Three strictly correlated electrons in a dot of 13 squares

In the continuous plane, the density ρ is constant on unit squares, listed with their lowest corners: A (2,0) 0.1, B (3,0) 0.1, C (1,1) 0.3, D (3,1) 0.1, E (0,2) 0.7, F (1,2) 0.3, G (2,2) 0.2, H (0,3) 0.3, J (1,3) 0.2, K (2,3) 0.2, L (3,3) 0.1, M (0,4) 0.2, P (1,4) 0.2. Pairs at distance d repel with w = 1/d. V is the least mean repulsion of any plan, a joint distribution of the 3 positions with density ρ.

Bounds on V are rounded outwards (lower ones down, upper ones up). Gaps come from the printed numbers.

With ∫rρ = (4.4, 8.3) and ∫r²ρ = 36.200, the mean d² of a pair is at most (36.200 − 88.25/3) ≈ 6.783, which would need a fixed centre of mass. As w is falling and convex in d², V ≥ 1.151.

A plan on cell centres becomes a continuous one, with the same distances, when all particles slide together across their cells. This one gives V ≤ 1.468:
probability | cells | d² | repulsion, rounded
0.1 | AEJ | 8, 10, 2 | 0.354 + 0.316 + 0.707 = 1.377
0.1 | BFH | 8, 18, 2 | 0.354 + 0.236 + 0.707 = 1.297
0.1 | CEK | 2, 5, 5 | 0.707 + 0.447 + 0.447 = 1.601
0.1 | CEP | 2, 9, 5 | 0.707 + 0.333 + 0.447 = 1.487
0.1 | CHK | 5, 5, 4 | 0.447 + 0.447 + 0.500 = 1.394
0.1 | DEJ | 10, 8, 2 | 0.316 + 0.354 + 0.707 = 1.377
0.1 | EFP | 1, 5, 4 | 1.000 + 0.447 + 0.500 = 1.947
0.2 | EGM | 4, 4, 8 | 0.500 + 0.500 + 0.354 = 1.354
0.1 | FHL | 2, 5, 9 | 0.707 + 0.447 + 0.333 = 1.487

For a lower bound, take any plan and round each coordinate up or down at random, independently and without bias, to a mesh of spacing h. That adds a variance of h²/6 on average, so if w″ ≤ κ the repulsion rises by at most κh²/6 for each pair and axis, or κh² in all. Lowering 1/d to (3c² − d²)/(2c³) for d < c makes κ = 2/c³. Whatever the plan, each cell's weight goes equally to its corners, giving node occupations m. So for any potential u on the nodes, the rounded plan costs at least the mesh bound, Σmu + min(repulsion − Σu), minimized over all their configurations. For h = 1 and c = 2.4, with an optimal u rounded:
y = 0, x = 2, 3, 4: m = 0.025, 0.05, 0.025; u = 0.145, 0.083, 0
y = 1, x = 1, 2, 3, 4: m = 0.075, 0.1, 0.075, 0.05; u = 0.348, 0.328, 0.235, 0.083
y = 2, x = 0, 1, 2, 3, 4: m = 0.175, 0.325, 0.2, 0.075, 0.025; u = 0.422, 0.567, 0.549, 0.345, 0.161
y = 3, x = 0, 1, 2, 3, 4: m = 0.25, 0.375, 0.225, 0.125, 0.025; u = 0.474, 0.621, 0.619, 0.419, 0.183
y = 4, x = 0, 1, 2, 3, 4: m = 0.125, 0.225, 0.15, 0.075, 0.025; u = 0.366, 0.51, 0.475, 0.328, 0.141
y = 5, x = 0, 1, 2: m = 0.05, 0.1, 0.05; u = 0.184, 0.27, 0.255
Rounded down, Σmu is 1.3427 and the minimum is −0.1477, with particles at (1, 2), (2, 2) and (1, 5).

Finer meshes, with upper bounds from sliding plans across cells of side h (the best of which stands for V in gap/V), give
h | nodes | c | mesh bound | κh², rounded up | V ≥ | V ≤ | gap/V | time
1 | 25 | 2.4 | 1.195 | 0.145 | 1.050 | 1.468 | 31% | 0.03 s
1/2 | 76 | 2 | 1.289 | 0.063 | 1.226 | 1.378 | 11% | 0.1 s
1/3 | 153 | 1.8 | 1.320 | 0.039 | 1.281 | 1.365 | 6.2% | 0.5 s
1/4 | 256 | 1.8 | 1.324 | 0.022 | 1.302 | 1.360 | 4.3% | 2 s
1/6 | 540 | 1.7 | 1.336 | 0.012 | 1.324 | 1.357 | 2.4% | 24 s

Averages over the finest plan (uncertified):
one electron in | the others' centre | nearest neighbour
A, around (2.5, 0.5) | (1.1, 3.2) | 2.8
B, around (3.5, 0.5) | (0.9, 3.0) | 3.1
C, around (1.5, 1.5) | (1.5, 3.5) | 1.8
D, around (3.5, 1.5) | (0.9, 3.0) | 2.8
E, around (0.5, 2.5) | (1.9, 2.9) | 1.7
F, around (1.5, 2.5) | (1.4, 3.0) | 1.7
G, around (2.5, 2.5) | (0.7, 3.3) | 1.9
H, around (0.5, 3.5) | (2.1, 2.4) | 1.7
J, around (1.5, 3.5) | (1.7, 1.9) | 1.7
K, around (2.5, 3.5) | (0.9, 2.4) | 2.0
L, around (3.5, 3.5) | (0.9, 2.7) | 2.6
M, around (0.5, 4.5) | (1.6, 2.3) | 2.1
P, around (1.5, 4.5) | (1.2, 2.2) | 2.1